SU(4) electrons at fillings 1/3, 2/3 and 3/2 of the n = 2 Landau level, in an inversion layer

Electrons with four degenerate flavours on the infinite plane are confined to the n = 2 Landau level, with ν particles per flux quantum. Lengths are in magnetic lengths ℓ, and energies in e²/ℓ. The Coulomb law is averaged over a frozen Fang–Howard profile of density ∝ z² exp(−z/0.8). The pair potential v(r) has the transform v̂(k) = (2π/k)(8 + 7.2k + 1.92k²)/(8(1 + 0.8k)³). The level's form factor is F = 1 − x + (1/8)x², with x = k². We bound ε, the least interaction energy per particle less the uniform mean field, over all flavour states, in this projected model.

Bounds are rounded outwards: lower ones and their terms down, and upper ones (the trial states' energies) up. Gaps and percentages come from the printed numbers.

The guiding centres Rⱼ have a structure factor s = ⟨|Σⱼ exp(ik·Rⱼ)|²⟩/N ≥ 0, averaged over angles and without the mean density's peak. Write x = k² and [f] = ∫s f exp(−x/2) dx. A particle has on average aₘ = 2ν − 2(−1)ᵐ + [Lₘ] ≥ 0 partners of relative angular momentum m, with Laguerre's Lₘ(x). Swapping a pair's flavours gives −(−1)ᵐ, so the SU(4) generators' structure factor, also nonnegative, has moments [Lₘ]′ = 15/2 − (5/4)aₘ for even m and −15/2 + (3/4)aₘ for odd m. With U = (1 − x + (1/8)x²)² v̂/(4π), ε = ε₀ + [U]/2, where ε₀ = −½∫U exp(−x/2) dx = −0.20540, rounded down. Since s ≥ 0, any W ≤ U has [W] ≤ [U], and any Y ≥ 0 has [Y] ≥ 0. A certificate is a W whose moment the constraints bound from below. Interval arithmetic proves each inequality for all x > 0.

ν = 1/3.
W = 0.012835L₀ − 0.0000075L₁ + 0.0066775L₂ + 0.0036825L₃ + 0.0090275L₄ + 0.0024225L₅ = 0.0346375 − 0.0726175x + 0.096115x²/2 − 0.0640175x³/6 + 0.02114x⁴/24 − 0.0024225x⁵/120 ≤ U
Y = 0.00002L₀ − 0.00001L₁ + 0.00001L₂ − 0.00001L₃ + 0.00001L₄ − 0.00001L₅ = 0.00001 + 0.00003x − 0.00006x²/2 + 0.00007x³/6 − 0.00004x⁴/24 + 0.00001x⁵/120 ≥ 0

x | 0.5 | 1.2 | 2.5 | 4 | 6.2 | 9.5 | 14.3
U | 0.09133 | 0.00006 | 0.04251 | 0.05348 | 0.00553 | 0.1825 | 2.388
W | 0.00906 | 0.00004 | 0.01918 | 0.03506 | 0.00548 | 0.1465 | 2.385
Y | 0.00002 | 0.00002 | 0.00002 | 0.00006 | 0.00012 | 0.00046 | 0.00856

So [W] − [Y]′ = 0.04436 − 0.069275ν + 0.01286a₀ + 0.00669a₂ + 0.00369a₃ + 0.00904a₄ + 0.00243a₅, and ε ≥ −0.20540 + 0.01063 = −0.19477.

ν = 2/3.
W = 0.0063175L₀ + 0.00404L₂ + 0.00605L₄ + 0.00095L₅ = 0.0173575 − 0.03703x + 0.04984x²/2 − 0.0337x³/6 + 0.0108x⁴/24 − 0.00095x⁵/120 ≤ U
Y = 0.00001L₀ ≥ 0

x | 0.5 | 1.2 | 2.5 | 4 | 7.2 | 9.5 | 19.9
U | 0.09133 | 0.00006 | 0.04251 | 0.05348 | 0.00241 | 0.1825 | 10.78
W | 0.00440 | 0.00001 | 0.00958 | 0.01558 | 0.00233 | 0.1517 | 10.75
Y | 0.00001 | 0.00001 | 0.00001 | 0.00001 | 0.00001 | 0.00001 | 0.00001

So [W] − [Y]′ = 0.03084 − 0.034715ν + 0.00633a₀ + 0.00404a₂ + 0.00605a₄ + 0.00095a₅, and ε ≥ −0.20540 + 0.00384 = −0.20156.

ν = 3/2. No short certificate was found that gains much.

Upper bounds come from Hartree–Fock states with full flavours and one partly filled. Uniform occupation f of a flavour gives its particles fε₀.

State | ν = 1/3 | ν = 2/3 | ν = 3/2
uniform occupation | −0.0684 | −0.1369 | −0.1711
stripes | −0.1732 (period 6.2) | −0.1893 (period 6.2) | −0.1980 (period 6.2)
triangular Wigner crystal | −0.1710 | −0.1882 (of holes) | −0.1962
triangular crystal of 2-particle bubbles | −0.1800 | −0.1927 (of holes) | −0.1972
triangular crystal of 3-particle bubbles | −0.1764 | −0.1909 (of holes) | −0.1983
triangular crystal of 4-particle bubbles | −0.1632 | −0.1843 (of holes) | −0.1980

Optimized lower bounds follow, first from the pair constraints up to a given m, and last with one group of them left out.

Constraints | ν = 1/3 | ν = 2/3 | ν = 3/2 | Time
s ≥ 0 alone | −0.2054 | −0.2054 | −0.2054 | –
m ≤ 1 | −0.2054 | −0.2054 | −0.2054 | 0.1 s
m ≤ 3 | −0.2054 | −0.2054 | −0.2054 | 0.1 s
m ≤ 5 | −0.1945 | −0.2015 | −0.2054 | 0.08 s
m ≤ 7 | −0.1936 | −0.2015 | −0.2054 | 0.2 s
m ≤ 11 | −0.1936 | −0.2015 | −0.2054 | 0.2 s
m ≤ 15 | −0.1936 | −0.2015 | −0.2054 | 0.2 s
m ≤ 19 | −0.1936 | −0.2015 | −0.2054 | 0.3 s
m ≤ 18 without aₘ ≥ 0 | −0.2054 | −0.2054 | −0.2054 | –
m ≤ 19 without the flavour channel | −0.1936 | −0.2015 | −0.2054 | –

With gaps relative to the best trial energy:
At ν = 1/3, −0.1936 ≤ ε ≤ −0.1800 (7.6%); at maximal polarization, the pair constraints of the one partly filled flavour give ε ≥ −0.1934.
At ν = 2/3, −0.2015 ≤ ε ≤ −0.1927 (4.6%); at maximal polarization, the pair constraints of the one partly filled flavour give ε ≥ −0.1994.
At ν = 3/2, −0.2054 ≤ ε ≤ −0.1983 (3.6%); at maximal polarization, the pair constraints of the one partly filled flavour give ε ≥ −0.2031.

The first amplitudes at the relaxations' optima are uncertified, and 0 means under 0.0005. They're left out for ν = 3/2.

m | 0 | 1 | 2 | 3 | 4 | 5 | 6 | 7
pseudopotential Vₘ | 0.349 | 0.295 | 0.279 | 0.256 | 0.243 | 0.219 | 0.200 | 0.186
ν = 1/3: aₘ with pair constraints | 0 | 1.27 | 0 | 0 | 0 | 0 | 0 | 0
in the best trial state | 0 | 1.04 | 0 | 0.38 | 0 | 1.08 | 0 | 1.63
ν = 2/3: aₘ with pair constraints | 0 | 2.75 | 0 | 1.95 | 0 | 0 | 3.60 | 2.04
in the best trial state | 0 | 2.52 | 0 | 2.19 | 0 | 2.54 | 0 | 2.81